Ising model on the lattice of A15 chains, with J₁, J₂, J₃, J₄ and J₅

The infinite lattice of A15 chains has sites (0,2,−1), (2,−1,0), (2,1,0), (0,2,1), (−1,0,2), (1,0,2), repeated with periods (4,0,0), (0,4,0) and (0,0,4), with metric R² = x² + y² + z². Each site has a spin σ = ±1, and H = Σ J σᵢσⱼ, counting each pair once, with couplings labelled by symmetry class.

class | R² | example | pairs per site
1 | 4 | (2,−1,0) to (2,1,0) | 1
2 | 6 | (2,1,0) to (0,2,1) | 4
3 | 14 | (−2,1,0) to (1,0,2) | 8
4 | 16 | (−2,1,0) to (2,1,0), no site at its midpoint | 2
5 | 20 | (−2,−1,0) to (2,1,0) | 2

Bound the ground-state energy per site, E₀, for (J₁, J₂, J₃, J₄, J₅) = (6, 5, −6, 5, 2), (3, 1, −1, 1, −2), (−8, 4, −1, 4, 3) and (10, −9, 9, −7, −7).

With spatial averages C = ⟨σᵢσⱼ⟩, the energy per site is E = J₁C₁ + 4J₂C₂ + 8J₃C₃ + 2J₄C₄ + 2J₅C₅. An inequality that holds in every state of a small cluster can be averaged over all the cluster's symmetry images. That makes it a linear constraint on these moments in any configuration, periodic or not. Below, a, b, c, … are the values on a cluster's sites, in order, and brackets give the classes of their pairs. Each step adds a constraint that the last optimum violates, and minimizes E again. The steps were picked from a wider search, with the final certificate known.

For (6, 5, −6, 5, 2), E = 6C₁ + 20C₂ − 48C₃ + 10C₄ + 4C₅. Term by term, E ≥ −88 at the moments (C₁, C₂, C₃, C₄, C₅) = (−1, −1, 1, −1, −1).
On the triangle a (−2,−1,0), b (0,2,1), c (1,0,2) [bc in class 2; ab, ac in 3], ⟨(b+c−a)²⟩ = 3 + 2C₂ − 4C₃ ≥ 1, as the sum is odd, so L₁ = 1 + C₂ − 2C₃ ≥ 0. It was −2 at the last optimum; now linear programming gives E ≥ −48 at (−1, 1, 1, −1, −1).
On the triangle a (−2,1,0), b (2,1,0), c (0,2,3) [ac, bc in 3; ab in 4], (a+b−c)² ≥ 1 gives L₂ = 1 − 2C₃ + C₄ ≥ 0. It was −2; now E ≥ −40 at (−1, −1, 0, −1, −1).
On (2,−1,0), (−2,1,0), (2,1,0) [ac in 1; bc in 4; ab in 5], (a+b+c)² ≥ 1 gives L₃ = 1 + C₁ + C₄ + C₅ ≥ 0. It was −2; now E ≥ −32 at (−1, −1, 0, −1, 1).
On (−2,1,0), (2,1,0), (0,2,1) [ac, bc in 2; ab in 4], (a+b+c)² ≥ 1 gives L₄ = 1 + 2C₂ + C₄ ≥ 0. It was −2; now E ≥ −92/3 at (−1, −1/3, 1/3, −1/3, 1/3).
On (2,−1,0), (2,1,0), (−1,0,2) [ab in 1; ac, bc in 3], (a+b−c)² ≥ 1 gives L₅ = 1 + C₁ − 2C₃ ≥ 0. It was −2/3; now E ≥ −88/3 at (−1/3, −1/3, 1/3, −1/3, −1/3).
The certificate is E + 88/3 = (52/3)L₁ + (14/3)L₂ + 4L₃ + (4/3)L₄ + 2L₅, in which no term is negative. From above, a search of periodic cells suggests σ = −1 only where 2x + y + z ≡ 0, 5, 7 mod 8 (12-site cell). Per cell 8 of 12, 32 of 48, 32 of 96, 16 of 24 and 16 of 24 pairs are antiparallel, which matches the optimum, so E₀ = −88/3.
Relative to the ordering energy (a uniformly random configuration’s energy minus this one’s), 88/3, the gap went 200%, 64%, 36%, 9.1%, 4.5%, 0, and dropping one constraint reopens it to 91% (L₁), 23% (L₂), 9.1% (L₃), 9.1% (L₄) or 4.5% (L₅). For general couplings the multipliers are (4J₂ + 8J₅ − 2J₁ − 8J₃ − 4J₄)/3 on L₁, (4J₄ − J₁ − 4J₂ − 4J₃ − 2J₅)/3 on L₂, 2J₅ on L₃, (J₁ + 4J₂ + 4J₃ + 2J₄ − 4J₅)/3 on L₄ and J₁ − 2J₅ on L₅. Varying J₄ alone, the proof holds for 3 ≤ J₄ ≤ 18. Above 18 the structure is beaten by σ = −1 only at (−1,0,−2), (3,0,−2), (0,−2,−1), (2,−1,0), (−2,1,0), (2,3,0), (0,2,1), (1,0,2), (5,0,2), (0,−2,3), (2,1,4), (0,2,5), with periods (4,4,4), (4,−4,4), (−4,4,4) (24-site cell), with moments (−1, 0, 0, −1, 1).

For (3, 1, −1, 1, −2), E = 3C₁ + 4C₂ − 8C₃ + 2C₄ − 4C₅. With L₁ to L₅, E ≥ −29/3 at (−1/3, −1/3, 1/3, −1/3, 1).
On (−2,−1,0), (2,1,0), (1,0,2) [bc in 2; ac in 3; ab in 5], (b+c−a)² ≥ 1 gives L₆ = 1 + C₂ − C₃ − C₅ ≥ 0. It was −2/3; now E ≥ −9 at (−1, 0, 0, −1, 1).
The certificate is E + 9 = (1/2)L₂ + (3/2)L₄ + 3L₅ + L₆ + 3(1 − C₅). Take σ = −1 only at (−1,0,−2), (3,0,−2), (0,−2,−1), (2,−1,0), (−2,1,0), (2,3,0), (0,2,1), (1,0,2), (5,0,2), (0,−2,3), (2,1,4), (0,2,5), with periods (4,4,4), (4,−4,4), (−4,4,4) (24-site cell). Per cell 24 of 24, 48 of 96, 96 of 192, 48 of 48 and 0 of 48 pairs are antiparallel, which matches the optimum, so E₀ = −9.
Relative to the ordering energy, 9, the gap went 7.4%, 0, and dropping one constraint reopens it to 7.4% (L₆). Dropping just L₂, L₄ or L₅ costs nothing. As C₄ = −1 + (1/2)L₂ + (1/2)L₄ − L₆ + (1 − C₅), and C₄ ≥ −1 always, any configuration within ε of E₀ has −1 ≤ C₄ ≤ −1 + ε.

For (−8, 4, −1, 4, 3), E = −8C₁ + 16C₂ − 8C₃ + 8C₄ + 6C₅. With L₁ to L₆, E ≥ −74/3 at (1, −1/3, 1/3, −1/3, −1).
On (2,−1,0), (2,1,0), (0,2,1) [ab in 1; bc in 2; ac in 3], (b+c−a)² ≥ 1 gives L₇ = 1 − C₁ + C₂ − C₃ ≥ 0. It was −2/3; now E ≥ −22 at (1, 0, 0, −1, −1).
The certificate is E + 22 = 2L₂ + 6L₄ + 4L₇ + 4(1 − C₁) + 6(1 + C₅). Take σ = −1 only at (0,2,−1), (2,−1,0), (2,1,0), (2,3,0), (2,5,0), (0,2,1), (−1,0,2), (1,0,2), (3,0,2), (5,0,2), (0,2,3), (0,2,5), with periods (4,4,4), (4,−4,4), (−4,4,4) (24-site cell). Per cell 0 of 24, 48 of 96, 96 of 192, 48 of 48 and 48 of 48 pairs are antiparallel, which matches the optimum, so E₀ = −22.
Relative to the ordering energy, 22, the gap went 12%, 0, and dropping one constraint reopens it to 36% (L₄) or 12% (L₇). Dropping just L₂ costs nothing. The simpler choice of σ = −1 only where 3y + z ≡ 1, 2, 3 mod 8 (12-site cell) has moments (1/3, −1/3, 1/3, −1/3, −1), so the certificate's nonzero term is 1 − C₁ = 2/3, and it lies 4·(2/3) = 8/3 above the lower bound.

For (10, −9, 9, −7, −7), E = 10C₁ − 36C₂ + 72C₃ − 14C₄ − 14C₅. With L₁ to L₇, E ≥ −146 at (−1, 1, −1, 1, 1).
On (0,2,−1), (−2,−1,0), (1,0,2) [all pairs in class 3], (a+b+c)² ≥ 1 gives L₈ = 1 + 3C₃ ≥ 0. It was −2; now E ≥ −98 at (−1, 1, −1/3, 1, 1).
On (2,−1,0), (2,1,0), (1,0,2) [ab in 1; ac, bc in 2], (a+b−c)² ≥ 1 gives L₉ = 1 + C₁ − 2C₂ ≥ 0. It was −2; now E ≥ −78 at (1, 1, −1/3, 1, 1).
On (−2,1,0), (2,1,0), (1,0,2) [bc in 2; ac in 3; ab in 4], (a−b+c)² ≥ 1 gives L₁₀ = 1 − C₂ + C₃ − C₄ ≥ 0. It was −4/3; now E ≥ −178/3 at (1, 1, −1/3, −1/3, 1).
On the sites of L₆, (a−b+c)² ≥ 1 gives L₁₁ = 1 − C₂ + C₃ − C₅ ≥ 0. It was −4/3; now E ≥ −158/3 at (−1, 0, −1/3, 2/3, 2/3).
On the sites of L₃, (a−b+c)² ≥ 1 gives L₁₂ = 1 + C₁ − C₄ − C₅ ≥ 0. It was −4/3; now E ≥ −146/3 at (−1/3, 1/3, −1/3, 1/3, 1/3).
On a (−1,0,−2), b (1,0,−2), c (−2,−1,0), d (2,−1,0), e (−2,1,0), f (2,1,0), g (0,−2,1), k (0,2,1), l (−1,0,2), m (1,0,2), add these lines, whose means follow the arrows:
  2ab + ce + df → 4C₁
  −(ac + ae + bd + bf + cg + cl + dg + dm + ek + el + fk + fm + gl + gm + kl + km) → −16C₂
  2(ag + ak + bg + bk) + ad + af + bc + be + ck + cm + dk + dl + eg + em + fg + fl → 20C₃
  −(al + bm) − 2(cd + ef + gk) → −8C₄
  −(am + bl + cf + de) → −4C₅
Over 2¹⁰ states the least sum is −12, so L₁₃ = 3 + C₁ − 4C₂ + 5C₃ − 2C₄ − C₅ ≥ 0. It was −4/3; now E ≥ −282/7 at (−5/7, 1/7, −1/3, −5/21, 11/21).
On the sites of L₁₃, add:
  2(ab + ce + df) → 6C₁
  −(ac + ae + bd + bf + cg + cl + dg + dm + ek + el + fk + fm + gl + gm + kl + km) → −16C₂
  2(ag + ak + bg + bk) + ad + af + bc + be + ck + cm + dk + dl + eg + em + fg + fl → 20C₃
  −(al + bm) − 2(cd + ef + gk) → −8C₄
  −(am + bl) − 2(cf + de) → −6C₅
Over 2¹⁰ states the least sum is −12, so L₁₄ = 6 + 3C₁ − 8C₂ + 10C₃ − 4C₄ − 3C₅ ≥ 0. It was −26/21; now E ≥ −344/9 at (1/9, 5/9, −1/3, −4/9, 1/9).
On a (−1,0,−2), b (1,0,−2), c (0,−2,−1), d (0,2,−1), e (−2,−1,0), f (2,−1,0), g (−2,1,0), k (2,1,0), l (0,−2,1), m (0,2,1), o (−1,0,2), p (1,0,2), add:
  ab + cl + dm + eg + fk + op → 6C₁
  −(ac + ad + ae + ag + bc + bd + bf + bk + ce + cf + dg + dk + el + eo + fl + fp + gm + go + km + kp + lo + lp + mo + mp) → −24C₂
  af + ak + al + am + be + bg + bl + bm + cg + ck + co + cp + de + df + do + dp + em + ep + fm + fo + gl + gp + kl + ko → 24C₃
  −(ao + bp + cd + ef + gk + lm) → −6C₄
  −2(ap + bo + cm + dl + ek + fg) → −12C₅
Over 2¹² states the least sum is −12, so L₁₅ = 2 + C₁ − 4C₂ + 4C₃ − C₄ − 2C₅ ≥ 0. It was −11/9; now E ≥ −100/3 at (−1/2, 1/4, −1/3, 1/6, −1/2).
The certificate is E + 100/3 = (31/3)L₈ + 3L₁₃ + L₁₄ + 4L₁₅. Take σ = −1 only at (1,0,−6), (0,2,−5), (0,2,−1), (2,1,0), (2,3,0), (2,7,0), (0,−2,1), (0,2,1), (1,0,2), (2,1,4), (1,0,6), (3,0,6), with periods (4,0,0), (0,4,4), (0,8,−8) (24-site cell). Per cell 16 of 24, 40 of 96, 128 of 192, 16 of 48 and 32 of 48 pairs are antiparallel, and the moments are (−1/3, 1/6, −1/3, 1/3, −1/3), so E₀ = −100/3.
Relative to the ordering energy, 100/3, the gap went 338%, 194%, 134%, 78%, 58%, 46%, 21%, 15%, 0, and dropping one constraint reopens it to 62% (L₈), 2.6% (L₁₃), 2.0% (L₁₄) or 15% (L₁₅). The simpler choice of σ = +1 only where y + z ≡ 1, 3 mod 8 (12-site cell) has moments (1/3, 1/3, −1/3, 1/3, −1/3), so the certificate's nonzero term is L₁₄ = 2/3, and it lies 2/3 above the lower bound.

The searches whose results were kept took 0.5 s, with candidate clusters and inequalities already listed.